A two-electron CdSe quantum dot in a magnetic field

Two electrons move in a continuous plane with ħω₀ = 1 meV of parabolic confinement and a perpendicular field of 0.3 T. CdSe is modelled by one band with m* = 0.13, dielectric constant 9.5 and |g*| = 0.7, taking 1 hartree = 27211.4 meV and μ_B = 0.057884 meV/T as exact. Is the ground state a singlet or a triplet?

Bounds on ε, on energies and on the fields at which levels change order are rounded outwards (lower ones down, upper ones up). Percentages come from the printed bounds.

In meV, ½ħω_c = 0.057884 × 0.3/0.13 = 0.133578, ħω = √(1² + 0.133578²) = 1.00888, and the effective hartree is 27211.4 × 0.13/9.5² = 39.1965. So the relative motion is p² + r²/4 + λ/r with λ = √(39.1965/1.00888) = 6.23310. If λ/r raises its lowest level of angular momentum m by ε, the energy is 1.00888(2 + m + ε) − 0.133578m, less 0.7 × 0.057884 × 0.3 = 0.012156 for the triplets of odd m. Only m ≥ 0 can win.

In the free state, Bazley gives ε ≥ min(λ/⟨r⟩, 2), and first order ε ≤ λ⟨r⟩/(2m + 1). The tangent 1/r ≥ 3/2a − r²/2a³ leaves an oscillator.
m | ⟨r⟩ | Bazley | a | tangent | first order
0 | √(π/2) | 2.000 | 2.4 | 3.8957 + 1(√0.0982 − 1), so 3.209 | 7.813
1 | (3/2)√(π/2) | 2.000 | 2.6 | 3.5960 + 2(√0.2907 − 1), so 2.674 | 3.907
2 | (15/8)√(π/2) | 2.000 | 2.9 | 3.2240 + 3(√0.4889 − 1), so 2.321 | 2.930

Now let f be that state times n powers of r. Rayleigh–Ritz gives upper bounds, and the inner projection λ/r ≥ λ|g⟩⟨g|r|g⟩⁻¹⟨g|, on the functions g = (free Hamiltonian − energy)f, gives lower ones.
m | at λ = 0 | simple bounds | n = 8
0 | 2.018 | [5.255, 9.901] | [5.93807, 5.93808]
1 | 2.881 | [5.578, 6.823] | [5.99492, 5.99493]
2 | 3.768 | [6.109, 6.725] | [6.37867, 6.37868]
The tangent at a = 3.2 puts m = 3 above 6.720 even with the Zeeman term, and rises by about 0.66 for each further m. So the ground state is the m = 0 singlet, with the m = 1 triplet 0.05684 to 0.05686 meV higher. Of the listed m, the simple bounds would leave m = 0, 1 and 2 open.

The first five m have these energies at other fields, where a higher m may lie lower.
B (T) | ħω | λ | m = 0 | m = 1 | m = 2 | m = 3 | m = 4
0 | √(1 + 0²) = 1.000 | 6.261 | [5.897, 5.898] | [6.097, 6.098] | [6.597, 6.598] | [7.265, 7.266] | [8.029, 8.030]
0.075 | √(1 + 0.033395²) = 1.0006 | 6.259 | [5.900, 5.901] | [6.064, 6.065] | [6.533, 6.534] | [7.165, 7.166] | [7.899, 7.900]
0.15 | √(1 + 0.06679²) = 1.002 | 6.254 | [5.907, 5.908] | [6.035, 6.036] | [6.476, 6.477] | [7.073, 7.074] | [7.778, 7.779]
0.45 | √(1 + 0.2004²) = 1.020 | 6.199 | [5.987, 5.988] | [5.974, 5.975] | [6.304, 6.305] | [6.769, 6.770] | [7.368, 7.369]
0.6 | √(1 + 0.2672²) = 1.035 | 6.154 | [6.056, 6.057] | [5.974, 5.975] | [6.253, 6.254] | [6.657, 6.658] | [7.208, 7.209]
0.9 | √(1 + 0.40074²) = 1.0773 | 6.032 | [6.246, 6.247] | [6.030, 6.031] | [6.214, 6.215] | [6.505, 6.506] | [6.971, 6.972]

These selected pairs of levels provably change order:
m | n | between (T) | width/upper end | time
0 and 1 | 2 | not resolved | – | –
0 and 1 | 3 | 0.361 and 0.430 | 16% | 0.30 s
0 and 1 | 4 | 0.42122 and 0.42222 | 0.24% | 0.20 s
0 and 1 | 6 | 0.42180 and 0.42181 | 0.0024% | 0.17 s
1 and 3 | 8 | 1.73192 and 1.73193 | 0.00058% | 0.24 s
1 and 2 | 8 | 1.58540 and 1.58542 | 0.0013% | 0.25 s